Replacing an exponential by a rational function for a Yukawa well in two dimensions

(a) A particle in two dimensions has H = −∇² + V with V = −4e^(−r)/r (ħ²/2m = 1). E₀ is its lowest energy. Enclose E₀ using only rational arithmetic for the lower bound.
(b) As in (a), with V = −8e^(−r)/r.

Bounds are rounded outwards (lower ones down, upper ones up). Gaps and percentages come from the rounded numbers as printed.

(a) The ground state has no node, so work among radial states. Here ∇²ψ = ψ″ + ψ′/r, with weight r.

For real W(r), integrating ‖ψ′ + Wψ‖² by parts gives H = A†A + U, with A = d/dr + W and U = V + div W − W², where div W = W′ + W/r (it is enough to treat ψ that vanish near r = 0). As A†A ≥ 0, E₀ ≥ inf U, and a number lies under U if the difference can be written with no negative term. Cutting the series of e^r makes the well deeper, so V may be replaced by a rational function under it.

With V ≥ −4/(r + r²) and W = (179r + 201)/(50(r + 1)),
  div W − W² = −(32041r³ + 63008r² + 22501r − 10050)/(2500r(r + 1)²)
  r(r + 1)²(U + 32041/2500) = 537r²/1250 − 23r/125 + 1/50 = (529/1250)(r − 5/23)² + 4r²/625 ≥ 0
so E₀ ≥ −32041/2500 = −12.8164.

With V ≥ −4/(r + r² + r³/2) and W = (106r + 121)/(30(r + 1)),
  div W − W² = −(11236r³ + 22472r² + 8281r − 3630)/(900r(r + 1)²)
  r(r + 1)²(r² + 2r + 2)(U + 633/50) = 79r⁵/450 + 158r⁴/225 + 4061r³/900 + 274r²/75 − 457r/450 + 1/15 = (r − 1/8)²(79r³/450 + 1343r²/1800 + 736r/225 + 64/15) + 13679r³/9600 + 7403r²/38400 ≥ 0
so E₀ ≥ −633/50 = −12.66.

Upper bound. With the true V, ψ = e^(−ar) has ⟨H⟩ = a² − 8a(2a/(2a + 1)), least near a = 3.95. For a = 4, E₀ ≤ 16 − 32(8/9) = −112/9 < −12.4444.

So −12.6600 ≤ E₀ ≤ −12.4444, a gap of 1.4% of the kinetic energy (15.6). Numerically (uncertified) E₀ ≈ −12.44797. On the same scale the lower bounds −12.8164 and −12.6600 miss it by 2.4% and 1.4%, and the upper by 0.023%.

(b) With V ≥ −8/(r + r²) and W = (377r + 400)/(50(r + 1)),
  div W − W² = −(142129r³ + 282750r² + 122300r − 20000)/(2500r(r + 1)²)
  (r + 1)²(U + 1423/25) = 171r²/2500 + 37r/50 ≥ 0
so E₀ ≥ −1423/25 = −56.92.

With V ≥ −8/(r + r² + r³/2) and W = (301r + 321)/(40(r + 1)),
  div W − W² = −(90601r³ + 181202r² + 78961r − 12840)/(1600r(r + 1)²)
  r(r + 1)²(r² + 2r + 2)(U + 1418/25) = 151r⁵/1600 + 151r⁴/400 + 12697r³/1600 + 5713r²/800 − 969r/800 + 1/20 = (151/1600)r³(r + 2)² + (r − 1/12)²(12093r/1600 + 20483/3200) + 2(r − 1/20)² + 79r/25600 + 253/460800 ≥ 0
so E₀ ≥ −1418/25 = −56.72.

Upper bound. With the true V, ψ = e^(−ar) has ⟨H⟩ = a² − 16a(2a/(2a + 1)), least near a = 7.97. For a = 8, E₀ ≤ 64 − 128(16/17) = −960/17 < −56.4705.

So −56.7200 ≤ E₀ ≤ −56.4705, a gap of 0.39% of the kinetic energy (63.6). Numerically (uncertified) E₀ ≈ −56.47171. On the same scale the lower bounds −56.9200 and −56.7200 miss it by 0.70% and 0.39%, and the upper by 0.0019%.